Bounds on the addition energy of an octagonal bipyramid in the extended Hubbard model

The 10 sites have one orbital each, and the 24 bonds are 1–2–…–9, 1–8, 1–9, 1–10, 2–9, 2–10, 3–9, 3–10, 4–9, 4–10, 5–9, 5–10, 6–9, 6–10, 7–9, 7–10 and 8–10. The Hamiltonian is H = −t Σ hᵢⱼ + U Σ nᵢ↑nᵢ↓ + V Σ (nᵢ − 1)(nⱼ − 1), where hᵢⱼ = Σσ (c†ᵢσ cⱼσ + h.c.) hops along a bond. Here t = 1, U = 4 and V = 1 on the bonds, so energies are in units of t.

E(N) is the lowest energy of this finite lattice model with N electrons and any spin. We bound Δ = E(12) + E(10) − 2E(11).

Bounds are rounded outwards (lower ones down, upper ones up). Differences and percentages come from the printed numbers.

The one-electron levels are −5.1231, −1.4142 (twice), 0 (three times), 1.4142 (twice), 2 and 3.1231, so 11 free electrons leave an open shell, with five in the three orbitals at 0. The interaction alone is least for occupations such as 1111111111, 2111111111 and 2121212100, with 10, 11 and 12 electrons.

energy | N = 10 | N = 11 | N = 12 | second difference
free electrons | −15.9030 | −15.9030 | −15.9030 | 0.0000
least interaction energy | 0 | 4 | 8 | 0
best determinant found (upper bounds) | −8.782 | −5.919 | −2.142 | 0.914
Lanczos vector (upper bounds) | −9.758 | −7.131 | −3.270 | 1.234

The Lanczos vectors have spins 0, 1/2 and 0. To prove Δ > 0, lower bounds on E(10) and E(12) must add up to more than 2×(−7.131) = −14.262. For each N we minimize ⟨H⟩ over moments for which ⟨A†B⟩ is a positive semidefinite matrix and ⟨A†(Σnᵢ − N)⟩ = 0, averaging over the 32 permutations of the sites that preserve H, and verify the dual solution in interval arithmetic. For N = 11 every multiplet has a member with total Sᶻ = ½, so that is fixed too. Rung 0 draws A and B from 1, cᵢσ, nᵢ, nᵢ↑nᵢ↓, cᵢ↑cᵢ↓ and the spins Sᵢ, and each later rung adds a family, all together with adjoints, spin-rotated images and i ↔ j.

rung | added | most moments | seconds | E(10) ≥ | E(11) ≥ | E(12) ≥ | Δ ≥ | Δ ≤
0 | – | 69 | 0.2 | −15.904 | −12.654 | −8.539 | −10.181 | 12.280
1 | nᵢ↓cᵢ↑ on the 10 sites | 95 | 0.2 | −13.028 | −10.205 | −6.520 | −5.286 | 7.382
2 | c†c and cc on all 45 pairs (the D, Q and G conditions) | 486 | 2.5 | −10.554 | −7.755 | −3.880 | −0.172 | 2.482
3 | Sᶻᵢcⱼ↑ + S⁻ᵢcⱼ↓ on the 24 bonds | 611 | 3.2 | −10.418 | −7.662 | −3.806 | 0.038 | 2.296
4 | nᵢcⱼ↑ on the 24 bonds | 846 | 4.7 | −10.270 | −7.567 | −3.702 | 0.290 | 2.106
5 | c†ⱼ↓cᵢ↑cᵢ↓ on the 24 bonds | 1155 | 7.6 | −10.211 | −7.515 | −3.657 | 0.394 | 2.002

Rung 3 is the first to prove Δ > 0. By the last, 11 electrons are favoured over both 10 and 12 for every chemical potential between −7.131 + 10.211 = 3.080 and −3.657 + 7.131 = 3.474. The last brackets on the three energies are 0.453, 0.384 and 0.387 wide, which makes that on Δ 1.608 wide, or 130% of the trial states' |Δ|.

Rung 5 gives these bounds when it is told less about the sector.

rung 5 with | E(10) ≥ | E(11) ≥ | E(12) ≥ | Δ ≥ | Δ ≤
no condition on Sᶻ | −10.211 | −7.580 | −3.657 | 0.394 | 2.132
only ⟨Σnᵢ⟩ = N | −10.274 | −7.656 | −3.730 | 0.258 | 2.284

These are some of the last rung's uncertified moments, with the symmetry-averaged trial states' in brackets.

moment | N = 10 | N = 11 | N = 12
⟨n₁⟩ | 1.010 (0.915) | 1.144 (1.159) | 1.216 (1.171)
⟨n₉⟩ | 0.962 (1.339) | 0.924 (0.865) | 1.138 (1.315)
Σ⟨nᵢ↑nᵢ↓⟩ | 1.377 (1.587) | 2.094 (2.285) | 2.714 (2.910)

Around other electron numbers, rung 5 gives:

N | E(N) ≥ | E(N) ≤ | Δ ≥ | trial Δ | Δ ≤
7 | −12.524 | −12.356 | – | – | –
8 | −12.671 | −12.379 | 0.334 | 0.754 | 1.338
9 | −11.900 | −11.648 | 0.414 | 1.159 | 1.663
10 | −10.211 | −9.758 | 0.101 | 0.737 | 1.643
11 | −7.515 | −7.131 | 0.394 | 1.234 | 2.002
12 | −3.657 | −3.270 | 0.275 | 1.011 | 1.785
13 | 1.250 | 1.602 | 0.053 | 0.748 | 1.452
14 | 6.914 | 7.222 | 0.100 | 0.487 | 1.103
15 | 13.294 | 13.329 | – | – | –